Quantum Max Cut on a polyhedron of 3 triangles, 3 quadrilaterals and 3 pentagons

On 11 qubits, hᵢⱼ = (1 − SWAPᵢⱼ)/2 projects on a singlet. Bound the top eigenvalue λ of Σ hᵢⱼ over the 18 edges 1–2, 1–8, 1–9, 2–3, 2–6, 3–4, 3–9, 4–5, 4–9, 5–6, 5–10, 6–7, 7–8, 7–11, 8–9, 9–10, 9–11, 10–11.

Bounds are rounded outwards (lower ones down, upper ones up). Percentages come from the printed bounds, and the share of λ that the matching achieves is rounded down.

Any state's score bounds λ from below. A maximum cut, {1,3,4,6,8,10,11} | {2,5,7,9}, misses 1–8, 3–4, 10–11, and scores 15/2 as a product state. Singlets on the matching 1–9, 2–6, 3–4, 5–10, 7–11 leave 1/4 on the other edges, and score 5 + 13/4 = 8.25.

From above, a star of d edges has Σh ≤ (d+1)/2, so the positive parts of 2⟨h⟩ − 1 form a fractional matching. Its dual, yᵢ + yⱼ ≥ 1 with y = 1/2 on every vertex, gives λ ≤ (18 + 5.5)/2 = 11.75.

Squares of Hermitian operators are nonnegative, and expand by h² = h and {hᵢⱼ, hᵢₖ} = (hᵢⱼ + hᵢₖ − hⱼₖ)/2. Images are under the 6 symmetries generated by (1 3)(4 8)(5 7)(10 11) and (1 4 11)(2 5 7)(3 10 8).
  (2 − (h₁,₂ + h₂,₃ + h₂,₆))² = 4 − 2(h₁,₂ + h₂,₃ + h₂,₆) − 0.5(h₁,₃ + h₁,₆ + h₃,₆), weight 3, 3 images
  (3 − 2(h₁,₈ + h₁,₉ + h₈,₉))² = 9 − 6(h₁,₈ + h₁,₉ + h₈,₉), weight 1, 3 images
The weighted sum is ≥ 0, with constant 3×3×4 + 3×9 = 63. Dropping non-edges, each coefficient of −h should reach 6:
  1–2, 2–3, 4–5, 5–10, 7–8, 7–11: 3×2 = 6
  1–8, 3–4, 10–11: 6
  1–9, 3–9, 4–9, 8–9, 9–10, 9–11: 6
  2–6, 5–6, 6–7: 3×2 = 6
So λ ≤ 63/6 = 10.5.

Diagonalization certifies 9.6198 ≤ λ ≤ 9.6199. Measured from the lower end, the stars are 22% off and these squares 9.1%. At level k of a hierarchy, a semidefinite program finds the best sum of squares of degree-k polynomials in Paulis or swaps:
  Pauli level 1 (13 moments): λ ≤ 13.8229, 44% off
  swap level 1 (193 moments): λ ≤ 10.1331, 5.3% off
  Pauli level 2 (193 moments, 0.2 s): λ ≤ 9.8846, 2.8% off
  swap level 1 plus products of two edges (816 moments, 1 s): λ ≤ 9.6432, 0.24% off

Uncertified ⟨h⟩ at swap level 1 (in brackets, one of several top eigenstates, symmetrized), for one edge of each symmetry class: 0.64 (0.66) on 1–2, 0.58 (0.44) on 1–8, 0.46 (0.46) on 1–9, 0.61 (0.54) on 2–6. The relaxation puts 17.579 on the 55 pairs within {1…11}, where a total spin ≥ 1/2 allows (11 − 1)(11 + 3)/8 = 17.5. That constraint alone gains almost nothing.

Total spin 11/2 scores 0. For each lower total spin S, the top eigenvalue, and its bound from swap level 1 with ⟨hS²⟩ = S(S+1)⟨h⟩ imposed:
  S = 9/2, irrep [10,1], dimension 11 − 1 = 10: x/2 ≈ 3.637, where x³ − 14x² + 58x − 66 = 0; bound 3.637
  S = 7/2, irrep [9,2], dimension 55 − 11 = 44: 6.133; bound 6.256
  S = 5/2, irrep [8,3], dimension 165 − 55 = 110: 7.908; bound 8.288
  S = 3/2, irrep [7,4], dimension 330 − 165 = 165: 9.464; bound 9.665
  S = 1/2, irrep [6,5], dimension 462 − 330 = 132: 9.620; bound 10.113
Only S = 1/2 and 3/2 have bounds reaching λ.

By the printed squares alone, the matching achieves 8.25/10.5 ≥ 78.5% of λ.